Anticommutation bounds for the Kitaev–Heisenberg model on an 8-site fragment of the simple cubic lattice

With Pauli matrices X, Y, Z on 8 sites, H is the sum of
−2XᵢXⱼ + YᵢYⱼ + ZᵢZⱼ on i–j = 1–4, 2–6, 7–8
XᵢXⱼ − 2YᵢYⱼ + ZᵢZⱼ on i–j = 1–2, 3–7, 5–8
XᵢXⱼ + YᵢYⱼ − 2ZᵢZⱼ on i–j = 2–3, 6–7
Bound its lowest eigenvalue E₀.

Bounds, including those on the stars' eigenvalues, are rounded outwards (lower ones down, upper ones up). Percentages come from the printed bounds.

The 24 terms alone give E₀ ≥ −8×2 − 16×1 = −32. If strings P anticommute in pairs, (Σ cP)² = Σ c². Split H into such groups, and add up their minima:
  −2X₁X₄ + Z₁Z₂ ≥ −√5
  −2X₂X₆ − 2Y₁Y₂ − 2Z₂Z₃ ≥ −√12
  Y₂Y₆ + X₂X₃ ≥ −√2
  Z₂Z₆ + X₁X₂ + Y₂Y₃ ≥ −√3
  −2X₇X₈ − 2Y₃Y₇ − 2Z₆Z₇ ≥ −√12
  Y₇Y₈ + Z₃Z₇ + X₆X₇ ≥ −√3
  Z₇Z₈ − 2Y₅Y₈ ≥ −√5
  X₃X₇ + Y₆Y₇ ≥ −√2
  the 4 terms left, one by one, ≥ −4
So E₀ ≥ −2×√5 − 4×1 − 2×√12 − 2×√2 − 2×√3 ≥ −21.693.

Halving some terms between two groups does better:
  −2X₁X₄ − Y₁Y₂ ≥ −√5
  Y₁Y₄ + 0.5Z₁Z₂ ≥ −√1.25
  Z₁Z₄ + 0.5X₁X₂ ≥ −√1.25
  −2X₂X₆ − Y₁Y₂ − 2Z₂Z₃ ≥ −3
  Y₂Y₆ + 0.5Z₁Z₂ + X₂X₃ ≥ −1.5
  Z₂Z₆ + 0.5X₁X₂ + Y₂Y₃ ≥ −1.5
  −X₇X₈ − 2Y₃Y₇ − 2Z₆Z₇ ≥ −3
  −X₇X₈ − 2Y₅Y₈ ≥ −√5
  0.5Y₇Y₈ + Z₃Z₇ + X₆X₇ ≥ −1.5
  0.5Y₇Y₈ + Z₅Z₈ ≥ −√1.25
  0.5Z₇Z₈ + X₃X₇ + Y₆Y₇ ≥ −1.5
  0.5Z₇Z₈ + X₅X₈ ≥ −√1.25
So E₀ ≥ −2×√5 − 4×√1.25 − 2×3 − 4×1.5 ≥ −20.945.

Or split H into stars, each with half of each of one site's bonds. Their lowest eigenvalues are at least −1.68 for {1,3,6,8}, −2.225 for {2,7} and −1.001 for {4,5}, so E₀ ≥ −13.172.

From above, take a stabilizer state with Z₂Z₃ = +1 and Z₁Z₄ = Z₂Z₆ = Z₇Z₈ = Z₁Z₂ = Z₃Z₇ = Z₅Z₈ = −1. Then Z₆Z₇ = Z₂Z₆·Z₃Z₇·Z₂Z₃ = +1. The other 16 terms average 0, as each anticommutes with one of these (X₁X₄ with Z₁Z₂, Y₁Y₄ with Z₁Z₂, X₂X₆ with Z₁Z₂, Y₂Y₆ with Z₁Z₂, X₇X₈ with Z₃Z₇, Y₇Y₈ with Z₃Z₇, X₁X₂ with Z₁Z₄, Y₁Y₂ with Z₁Z₄, …). So E₀ ≤ −2×2 − 6×1 = −10.

Diagonalization certifies −11.92077 ≤ E₀ ≤ −11.92076. Relative to that upper bound, the groups are 76% off, the stars 10% and the stabilizer state 16%. A moment bound minimizes ⟨H⟩ requiring only ⟨O†O⟩ ≥ 0, for O in the span of 1 and:
  the 24 single Paulis (84 moments after symmetry): E₀ ≥ −29.349, 146% off
  the 24 terms, knowing only which anticommute (Lovász): E₀ ≥ −20.906, 75% off
  the terms, with their true products (207 moments): E₀ ≥ −12.530, 5.1% off
  + all strings on a site or bond (441 moments, 0.1 s): E₀ ≥ −12.199, 2.3% off
  + products of touching terms (1263 moments, 0.9 s): E₀ ≥ −11.9265, 0.048% off
  + products of any two terms (2889 moments, 12 s): E₀ ≥ −11.92077, <0.001% off

Uncertified means of each type of term:
term | Lovász | last relaxation | a ground state
XX on 1–4, 2–6, 7–8 | 0.653 | 0.597 | 0.597
YY on 1–4, 2–6, 7–8 | −0.653 | −0.294 | −0.294
ZZ on 1–4, 2–6, 7–8 | −0.653 | 0.002 | 0.002
XX on 1–2, 3–7, 5–8 | −0.653 | −0.294 | −0.294
YY on 1–2, 3–7, 5–8 | 0.653 | 0.597 | 0.597
ZZ on 1–2, 3–7, 5–8 | −0.653 | 0.002 | 0.002
XX on 2–3, 6–7 | −0.653 | −0.101 | −0.101
YY on 2–3, 6–7 | −0.653 | −0.101 | −0.101
ZZ on 2–3, 6–7 | 0.653 | 0.650 | 0.650